Quantum Max Cut on a graph with 6 vertices and 8 edges, with weights

On 6 qubits, hᵢⱼ = (1 − SWAPᵢⱼ)/2 projects on a singlet. Bound the top eigenvalue λ of Σ w hᵢⱼ over the 8 edges:
w = 3 on 4–5
w = 2 on 3–4, 3–5, 4–6, 5–6
w = 1 on 1–2, 2–3, 2–6

Bounds are rounded outwards (lower ones down, upper ones up). Percentages come from the printed bounds, and the share of λ that the matching achieves is rounded down.

Any state's score bounds λ from below. A maximum cut, {1,3,6} | {2,4,5}, misses 4–5, and scores 11/2 as a product state. Singlets on the matching 1–2, 3–5, 4–6 leave 1/4 on the other edges, and score 5 + 9/4 = 7.25.

From above, a star of d edges has Σh ≤ (d+1)/2, so the positive parts of 2⟨h⟩ − 1 form a fractional matching. Its dual, yᵢ + yⱼ ≥ w with y = 2 on {4,5} and 1 on {2} (0 elsewhere), gives λ ≤ (14 + 5)/2 = 9.5.

Squares of Hermitian operators are nonnegative, and expand by h² = h and {hᵢⱼ, hᵢₖ} = (hᵢⱼ + hᵢₖ − hⱼₖ)/2. Images are under the 4 symmetries generated by (4 5) and (3 6).
  (3 − 2h₁₂ − (h₂₃ + h₂₆))² = 9 − 6h₁₂ − 3.5(h₂₃ + h₂₆) − (h₁₃ + h₁₆) − 0.5h₃₆, weight 53
  (10 − 3h₂₃ − 6(h₃₄ + h₃₅))² = 100 − 33h₂₃ − 57(h₃₄ + h₃₅) − 9(h₂₄ + h₂₅) − 18h₄₅, weight 4, 2 images
  (3 − 2(h₃₄ + h₃₅ + h₄₅))² = 9 − 6(h₃₄ + h₃₅ + h₄₅), weight 68, 2 images
The weighted sum is ≥ 0, with constant 53×9 + 2×4×100 + 2×68×9 = 2501. Dropping non-edges, each coefficient of −h should reach 318w:
  1–2: 53×6 = 318
  2–3, 2–6: 53×3.5 + 4×33 = 317.5, short by 0.5 each
  3–4, 3–5, 4–6, 5–6: 4×57 + 68×6 = 636
  4–5: 2×4×18 + 2×68×6 = 960
Since h ≤ 1, λ ≤ (2501 + 1)/318 < 7.8680.

Diagonalization certifies 7.68614 ≤ λ ≤ 7.68615. Measured from the lower end, the stars are 24% off and these squares 2.4%. At level k of a hierarchy, a semidefinite program finds the best sum of squares of degree-k polynomials in Paulis or swaps:
  Pauli level 1 (8 moments): λ ≤ 10.0001, 30% off
  swap level 1 (25 moments): λ ≤ 7.68658, 0.0057% off
  Pauli level 2 (25 moments): λ ≤ 7.68615, <0.001% off
  swap level 2 (31 moments, 0.1 s): λ ≤ 7.68615, <0.001% off

Total spin 3 scores 0. For each lower total spin S, the top eigenvalue, and its bound from swap level 1 with ⟨hS²⟩ = S(S+1)⟨h⟩ imposed:
  S = 2, irrep [5,1], dimension 6 − 1 = 5: 5; bound 5.001
  S = 1, irrep [4,2], dimension 15 − 6 = 9: 7; bound 7.002
  S = 0, irrep [3,3], dimension 20 − 15 = 5: x/2 ≈ 7.686, where x² − 25x + 148 = 0; bound 7.687
Only S = 0 has a bound reaching λ.

By the printed squares alone, the matching achieves 7.25/7.8680 ≥ 92.1% of λ.